The least kinetic energy at given moments

(a) A state of a plane rotor has ⟨c⟩ = 6/11, ⟨c²⟩ = 31/44, ⟨c³⟩ = 9/22, ⟨c⁴⟩ = 51/88, ⟨c⁵⟩ = 15/44 and ⟨c⁶⟩ = 355/704, where c = cos θ and θ is its angle. Bound the least possible value T of ‖∇ψ‖² for such a state, with ‖ψ‖ = 1.
(b) As in (a), with ⟨c⟩ = 42/55, ⟨c²⟩ = 79/110, ⟨c³⟩ = 3/5, ⟨c⁴⟩ = 523/880, ⟨c⁵⟩ = 45/88 and ⟨c⁶⟩ = 83/160.
(c) As in (a), with ⟨c⟩ = 5/6, ⟨c²⟩ = 53/72, ⟨c³⟩ = 2/3, ⟨c⁴⟩ = 59/96, ⟨c⁵⟩ = 55/96 and ⟨c⁶⟩ = 69/128.

Bounds are rounded outwards (lower ones down, upper ones up). Gaps and percentages come from the rounded numbers as printed.

(a) Every real W(θ) gives T ≥ ⟨W′ − W²⟩. For W = ΣaᵢWᵢ that is a·b − a·Ma, with bᵢ = ⟨Wᵢ′⟩ and Mᵢⱼ = ⟨WᵢWⱼ⟩, and it is largest at Ma = b/2.

Take W₁ = sin θ:
  b₁ = ⟨c⟩ = 6/11
  M₁₁ = ⟨−c² + 1⟩ = −31/44 + 1 = 13/44
The best field is W = (12/13) sin θ, so T ≥ ((12/13)·(6/11))/2 = 36/143 > 0.251.

Add W₂ = c sin θ:
  b₂ = ⟨2c² − 1⟩ = 31/22 − 1 = 9/22
  M₁₂ = ⟨−c³ + c⟩ = −9/22 + 6/11 = 3/22
  M₂₂ = ⟨−c⁴ + c²⟩ = −51/88 + 31/44 = 1/8
The best field is W = (90c/71 + 24/71) sin θ, so T ≥ ((24/71)·(6/11) + (90/71)·(9/22))/2 = 549/1562 > 0.351.

Add W₃ = c² sin θ:
  b₃ = ⟨3c³ − 2c⟩ = 27/22 − 12/11 = 3/22
  M₁₃ = ⟨−c⁴ + c²⟩ = −51/88 + 31/44 = 1/8
  M₂₃ = ⟨−c⁵ + c³⟩ = −15/44 + 9/22 = 3/44
  M₃₃ = ⟨−c⁶ + c⁴⟩ = −355/704 + 51/88 = 53/704
The best field is W = (−3024c²/1031 + 1818c/1031 + 1392/1031) sin θ, so T ≥ ((1392/1031)·(6/11) + (1818/1031)·(9/22) − (3024/1031)·(3/22))/2 = 11997/22682 > 0.528.

The given moments are those of ψ = 1 + 3c, as follows from ⟨cⁿ⁺²⟩/⟨cⁿ⟩ = (n + 1)/(n + 2) and odd moments vanishing on the bare measure. In those averages
  norm = ⟨9c² + 6c + 1⟩ = 9/2 + 1 = 11/2
  kinetic = ⟨−9c² + 9⟩ = −9/2 + 9 = 9/2
so T ≤ (9/2)/(11/2) = 9/11 < 0.819.

So 0.528 ≤ T ≤ 0.819, a gap of 36% of the upper bound. The successive lower bounds 0.251, 0.351 and 0.528 reach 31%, 43% and 64% of it.

(b) Take W₁ = sin θ:
  b₁ = ⟨c⟩ = 42/55
  M₁₁ = ⟨−c² + 1⟩ = −79/110 + 1 = 31/110
The best field is W = (42/31) sin θ, so T ≥ ((42/31)·(42/55))/2 = 882/1705 > 0.5173.

Add W₂ = c sin θ:
  b₂ = ⟨2c² − 1⟩ = 79/55 − 1 = 24/55
  M₁₂ = ⟨−c³ + c⟩ = −3/5 + 42/55 = 9/55
  M₂₂ = ⟨−c⁴ + c²⟩ = −523/880 + 79/110 = 109/880
The best field is W = (1122/787 − 96c/787) sin θ, so T ≥ ((1122/787)·(42/55) − (96/787)·(24/55))/2 = 4482/8657 > 0.5177.

Add W₃ = c² sin θ:
  b₃ = ⟨3c³ − 2c⟩ = 9/5 − 84/55 = 3/11
  M₁₃ = ⟨−c⁴ + c²⟩ = −523/880 + 79/110 = 109/880
  M₂₃ = ⟨−c⁵ + c³⟩ = −45/88 + 3/5 = 39/440
  M₃₃ = ⟨−c⁶ + c⁴⟩ = −83/160 + 523/880 = 133/1760
The best field is W = (−7760c²/3019 + 4128c/3019 + 5104/3019) sin θ, so T ≥ ((5104/3019)·(42/55) + (4128/3019)·(24/55) − (7760/3019)·(3/11))/2 = 19704/33209 > 0.5933.

The given moments are those of ψ = 1 + 3c + c², as follows from ⟨cⁿ⁺²⟩/⟨cⁿ⟩ = (n + 1)/(n + 2) and odd moments vanishing on the bare measure. In those averages
  norm = ⟨c⁴ + 6c³ + 11c² + 6c + 1⟩ = 3/8 + 11/2 + 1 = 55/8
  kinetic = ⟨−4c⁴ − 12c³ − 5c² + 12c + 9⟩ = −3/2 − 5/2 + 9 = 5
so T ≤ 5/(55/8) = 8/11 < 0.7273.

So 0.5933 ≤ T ≤ 0.7273, a gap of 18% of the upper bound. The successive lower bounds 0.5173, 0.5177 and 0.5933 reach 71%, 71% and 82% of it.

(c) Take W₁ = sin θ:
  b₁ = ⟨c⟩ = 5/6
  M₁₁ = ⟨−c² + 1⟩ = −53/72 + 1 = 19/72
The best field is W = (30/19) sin θ, so T ≥ ((30/19)·(5/6))/2 = 25/38 > 0.6578.

Add W₂ = c sin θ:
  b₂ = ⟨2c² − 1⟩ = 53/36 − 1 = 17/36
  M₁₂ = ⟨−c³ + c⟩ = −2/3 + 5/6 = 1/6
  M₂₂ = ⟨−c⁴ + c²⟩ = −59/96 + 53/72 = 35/288
The best field is W = (234/89 − 148c/89) sin θ, so T ≥ ((234/89)·(5/6) − (148/89)·(17/36))/2 = 563/801 > 0.7028.

Add W₃ = c² sin θ:
  b₃ = ⟨3c³ − 2c⟩ = 2 − 5/3 = 1/3
  M₁₃ = ⟨−c⁴ + c²⟩ = −59/96 + 53/72 = 35/288
  M₂₃ = ⟨−c⁵ + c³⟩ = −55/96 + 2/3 = 3/32
  M₃₃ = ⟨−c⁶ + c⁴⟩ = −69/128 + 59/96 = 29/384
The best field is W = (39c²/23 − 79c/23 + 273/92) sin θ, so T ≥ ((273/92)·(5/6) − (79/23)·(17/36) + (39/23)·(1/3))/2 = 2345/3312 > 0.7080.

The given moments are those of ψ = 1 + 3c + 2c², as follows from ⟨cⁿ⁺²⟩/⟨cⁿ⟩ = (n + 1)/(n + 2) and odd moments vanishing on the bare measure. In those averages
  norm = ⟨4c⁴ + 12c³ + 13c² + 6c + 1⟩ = 3/2 + 13/2 + 1 = 9
  kinetic = ⟨−16c⁴ − 24c³ + 7c² + 24c + 9⟩ = −6 + 7/2 + 9 = 13/2
so T ≤ (13/2)/9 = 13/18 < 0.7223.

So 0.7080 ≤ T ≤ 0.7223, a gap of 2.0% of the upper bound. The successive lower bounds 0.6578, 0.7028 and 0.7080 reach 91.1%, 97.3% and 98.0% of it.